A ferromagnet with one antiferromagnetic bond on a graph of eight sites and twelve bonds

For spins ½, Dᵢⱼ = 1/4 − Sᵢ·Sⱼ projects a pair on its singlet. Up to which K is the polarized state, of energy 0, a ground state?
  (a) H = D₁₂ + D₁₃ + D₁₄ + D₂₅ + D₂₆ + D₃₇ + D₃₈ + D₄₇ + D₄₈ + D₅₆ + D₅₇ − K·D₆₈
  (b) H = 4D₁₂ + 4D₁₃ + D₂₅ + D₂₆ + D₃₇ + D₃₈ + D₄₇ + D₄₈ + D₅₆ + D₅₇ + D₆₈ − K·D₁₄
  (c) H = D₁₂ + D₁₃ + D₁₄ + D₂₅ + D₂₆ + D₃₇ + D₄₇ + D₄₈ + D₅₆ + D₅₇ + D₆₈ − K·D₃₈

Bounds are rounded outwards (lower ones down, upper ones up).

(a) By the octopus inequality of Caputo, Liggett and Richthammer, a star of positive couplings obeys Σᵢ JᵢDₖᵢ ≥ Σ JᵢJⱼDᵢⱼ/ΣJ, summed over the pairs of its ends, just as a star of conductances equals a mesh. Remove sites 1, 5, 2, 7, 3 and 4 in turn:
  D₁₂ + D₁₃ + D₁₄ ≥ (1/3)D₂₃ + (1/3)D₂₄ + (1/3)D₃₄
  D₂₅ + D₅₆ + D₅₇ ≥ (1/3)D₂₆ + (1/3)D₂₇ + (1/3)D₆₇, making (4/3)D₂₆
  (1/3)D₂₃ + (1/3)D₂₄ + (4/3)D₂₆ + (1/3)D₂₇ ≥ (1/21)D₃₄ + (4/21)D₃₆ + (1/21)D₃₇ + (4/21)D₄₆ + (1/21)D₄₇ + (4/21)D₆₇, making (8/21)D₃₄, (22/21)D₃₇, (22/21)D₄₇ and (11/21)D₆₇
  (22/21)D₃₇ + (22/21)D₄₇ + (11/21)D₆₇ ≥ (44/105)D₃₄ + (22/105)D₃₆ + (22/105)D₄₆, making (4/5)D₃₄, (2/5)D₃₆ and (2/5)D₄₆
  (4/5)D₃₄ + (2/5)D₃₆ + D₃₈ ≥ (8/55)D₄₆ + (4/11)D₄₈ + (2/11)D₆₈, making (6/11)D₄₆ and (15/11)D₄₈
  (6/11)D₄₆ + (15/11)D₄₈ ≥ (30/77)D₆₈, making (4/7)D₆₈
So H ≥ (4/7 − K)D₆₈, whatever the number of flipped spins.

One flipped spin with amplitudes cᵢ has 2⟨ψ|Dᵢⱼ|ψ⟩ = (cᵢ − cⱼ)². Take the network's voltages, in reverse order: c₆ = 7, c₈ = 0,
  c₄ = (5c₈ + 2c₆)/7 = 2
  c₃ = (5c₈ + 4c₄ + 2c₆)/11 = 2
  c₇ = (2c₃ + 2c₄ + c₆)/5 = 3
  c₂ = (4c₆ + c₃ + c₄ + c₇)/7 = 5
  c₅ = (c₂ + c₆ + c₇)/3 = 5
  c₁ = (c₂ + c₃ + c₄)/3 = 3
Then 2⟨ψ|H|ψ⟩ = 2² + 1² + 1² + 2² + 1² + 2² + 1² + 2² + 2² + 2² − 7²K = 28 − 49K. The threshold is exactly K = 4/7 ≈ 0.5714.

Subtracting the mean of c leaves this unchanged, and makes the squared norm 125 − 27²/8 = 271/8. At K = 1, then, the ground-state energy is at least 4/7 − 1 = −3/7 ≥ −0.4286 and at most (28 − 49)/(2·(271/8)) = −84/271 ≤ −0.3099. Numerically (uncertified) it is −0.331.

(b) Remove sites 2, 3, 5, 6, 7 and 8 in turn:
  4D₁₂ + D₂₅ + D₂₆ ≥ (2/3)D₁₅ + (2/3)D₁₆ + (1/6)D₅₆, making (7/6)D₅₆
  4D₁₃ + D₃₇ + D₃₈ ≥ (2/3)D₁₇ + (2/3)D₁₈ + (1/6)D₇₈
  (2/3)D₁₅ + (7/6)D₅₆ + D₅₇ ≥ (14/51)D₁₆ + (4/17)D₁₇ + (7/17)D₆₇, making (16/17)D₁₆ and (46/51)D₁₇
  (16/17)D₁₆ + (7/17)D₆₇ + D₆₈ ≥ (14/85)D₁₇ + (2/5)D₁₈ + (7/40)D₇₈, making (16/15)D₁₇, (16/15)D₁₈ and (41/120)D₇₈
  (16/15)D₁₇ + D₄₇ + (41/120)D₇₈ ≥ (128/289)D₁₄ + (656/4335)D₁₈ + (41/289)D₄₈, making (352/289)D₁₈ and (330/289)D₄₈
  (352/289)D₁₈ + (330/289)D₄₈ ≥ (5280/8959)D₁₄, making (32/31)D₁₄
So H ≥ (32/31 − K)D₁₄.

The voltages are c₁ = 31, c₄ = 0,
  c₈ = (15c₄ + 16c₁)/31 = 16
  c₇ = (120c₄ + 128c₁ + 41c₈)/289 = 16
  c₆ = (17c₈ + 16c₁ + 7c₇)/40 = 22
  c₅ = (7c₆ + 6c₇ + 4c₁)/17 = 22
  c₃ = (4c₁ + c₇ + c₈)/6 = 26
  c₂ = (4c₁ + c₅ + c₆)/6 = 28
Then 2⟨ψ|H|ψ⟩ = 4·3² + 4·5² + 6² + 6² + 10² + 10² + 16² + 16² + 6² + 6² − 31²K = 992 − 961K. The threshold is exactly K = 32/31 ≈ 1.0323.

The squared norm becomes 3901 − 161²/8 = 5287/8. At K = 2, then, the ground-state energy is at least 32/31 − 2 = −30/31 ≥ −0.9678 and at most (992 − 1922)/(2·(5287/8)) = −3720/5287 ≤ −0.7036. Numerically it is −0.741.

(c) Remove sites 1, 5, 6, 2, 4 and 7 in turn:
  D₁₂ + D₁₃ + D₁₄ ≥ (1/3)D₂₃ + (1/3)D₂₄ + (1/3)D₃₄
  D₂₅ + D₅₆ + D₅₇ ≥ (1/3)D₂₆ + (1/3)D₂₇ + (1/3)D₆₇, making (4/3)D₂₆
  (4/3)D₂₆ + (1/3)D₆₇ + D₆₈ ≥ (1/6)D₂₇ + (1/2)D₂₈ + (1/8)D₇₈, making (1/2)D₂₇
  (1/3)D₂₃ + (1/3)D₂₄ + (1/2)D₂₇ + (1/2)D₂₈ ≥ (1/15)D₃₄ + (1/10)D₃₇ + (1/10)D₃₈ + (1/10)D₄₇ + (1/10)D₄₈ + (3/20)D₇₈, making (2/5)D₃₄, (11/10)D₃₇, (11/10)D₄₇, (11/10)D₄₈ and (11/40)D₇₈
  (2/5)D₃₄ + (11/10)D₄₇ + (11/10)D₄₈ ≥ (11/65)D₃₇ + (11/65)D₃₈ + (121/260)D₇₈, making (33/26)D₃₇, (7/26)D₃₈ and (77/104)D₇₈
  (33/26)D₃₇ + (77/104)D₇₈ ≥ (231/494)D₃₈, making (14/19)D₃₈
So H ≥ (14/19 − K)D₃₈.

The voltages are c₃ = 19, c₈ = 0,
  c₇ = (12c₃ + 7c₈)/19 = 12
  c₄ = (11c₇ + 11c₈ + 4c₃)/26 = 8
  c₂ = (2c₃ + 2c₄ + 3c₇ + 3c₈)/10 = 9
  c₆ = (4c₂ + 3c₈ + c₇)/8 = 6
  c₅ = (c₂ + c₆ + c₇)/3 = 9
  c₁ = (c₂ + c₃ + c₄)/3 = 12
Then 2⟨ψ|H|ψ⟩ = 3² + 7² + 4² + 3² + 7² + 4² + 8² + 3² + 3² + 6² − 19²K = 266 − 361K. The threshold is exactly K = 14/19 ≈ 0.7368.

The squared norm becomes 911 − 75²/8 = 1663/8. At K = 1, then, the ground-state energy is at least 14/19 − 1 = −5/19 ≥ −0.2632 and at most (266 − 361)/(2·(1663/8)) = −380/1663 ≤ −0.2285. Numerically it is −0.233.